Two qubits with antisymmetric exchange, and one mode with transverse coupling

With Pauli matrices X, Y, Z and an untruncated oscillator a, in units of a's quantum,
H = 0.25(X₁Z₂ − Z₁X₂) + a†a + 0.8(X₁ − X₂)(a + a†).
Bound the ground energy E from below, by sums of squares and by constraints on the ground state's moments.

Bounds are rounded outwards (lower ones down, upper ones up). Gaps and percentages come from the printed numbers, unless stated otherwise.

H is real and commutes with Y₁Y₂(−1)^(a†a). A Ritz state with up to 20 quanta gives E ≤ −2.587727, which is S ≈ 2.09 below the uncoupled level at −0.500. Dropping the square A†A with A = 0.8(X₁ − X₂) + a leaves −1.28 + 1.28X₁X₂ + 0.25(X₁Z₂ − Z₁X₂), so E ≥ −2.6542, a gap of 0.032 S.

Any other squares A†A may be dropped too, if what remains acts on the qubits alone. Letting A combine a, a† and qubit operators of the same symmetry gives −2.6015, closing 79% of that gap. Further terms in A, the best pair first, with the runners-up in brackets:
X₁X₂a and X₁X₂a†: −2.5898, 97% closed (in their place, the pair with Y₁Y₂a would reach about −2.5963 and that with Z₁Z₂a −2.5964).

Allowing every A that is linear in the oscillator is the same as minimizing ⟨H⟩ over moments of degree 2 with all ⟨A†A⟩ ≥ 0, and gives −2.5896. An eigenstate also has ⟨[H, O]⟩ = 0, which that optimum violates. Of the most violated cases, these four gain most, with shares from unrounded bounds:
[H, Z₁a] = −0.8iY₁ + 0.8Z₁X₂ − Z₁a − 0.5iY₁Z₂a − 1.6i(Y₁a² + Y₁a†a) has the mean −0.11. Imposed alone, it closes 25% of what is left.
[H, Z₂a] = 0.8iY₂ − 0.8X₁Z₂ − Z₂a + 0.5iZ₁Y₂a + 1.6i(Y₂a² + Y₂a†a) has the mean −0.11. Imposed alone, it closes 25% of what is left.
[H, iY₁X₂a] = 0.8iY₁ − 0.8Z₁X₂ − 0.5X₁a − iY₁X₂a − 1.6(Z₁X₂a² + Z₁X₂a†a) has the mean −0.11. Imposed alone, it closes 5.5% of what is left.
[H, iX₁Y₂a] = −0.8iY₂ + 0.8X₁Z₂ + 0.5X₂a − iX₁Y₂a + 1.6(X₁Z₂a² + X₁Z₂a†a) has the mean −0.11. Imposed alone, it closes 5.5% of what is left.
A ground state has ⟨O†[H, O]⟩ ≥ 0 as well, since O cannot lower its energy. One case limits the fourth moment:
O = a²: ⟨1.6(X₁a†²a − X₂a†²a) + 2a†²a²⟩ ≤ 0.

In the table O runs over the products whose commutator fits the degree, and ⟨Oᵢ†[H, Oⱼ]⟩ is a positive matrix.
constraints | moments | lower bound | gap/S | time
degree 2: squares | 27 | −2.5896 | 9.0e-4 | 10 ms
and [H, O] | 27 | −2.58837 | 3.1e-4 | 10 ms
and O†[H, O] | 27 | −2.58805 | 1.5e-4 | 20 ms
degree 4: squares alone | 65 | −2.5896 | 9.0e-4 | 30 ms
and O†[H, O] for O = a² | 65 | −2.58870 | 4.7e-4 | 20 ms
and [H, O] | 65 | −2.58804 | 1.5e-4 | 30 ms
and O†[H, O] | 65 | −2.587747* | 9.6e-6 | 70 ms
*Proved, but the solver was too inaccurate to tell whether these constraints give more.
Squares of degree 4 alone gain nothing, as their quartic terms cannot cancel. The solver's residuals are bounded with the ground state's ‖aᵏψ‖ ≤ 1.6ᵏ, which follows from taking those powers for O. Maximizing ⟨H⟩ under the last row's constraints gives E ≤ −2.58698 with no trial state.

With ⟨H⟩ held below the Ritz bound, the sixth row encloses these moments of the equal mixture of ground states:
moment | first row's optimum (uncertified) | proved
⟨X₁Z₂⟩ | −0.118 | [−0.116, −0.110]
⟨Z₁X₂⟩ | 0.118 | [0.110, 0.116]
⟨X₁a⟩ | −1.578 | [−1.580, −1.574]
⟨X₂a⟩ | 1.578 | [1.574, 1.580]
⟨a²⟩ | 2.525 | [2.519, 2.527]
⟨a†a⟩ | 2.519 | [2.50, 2.53]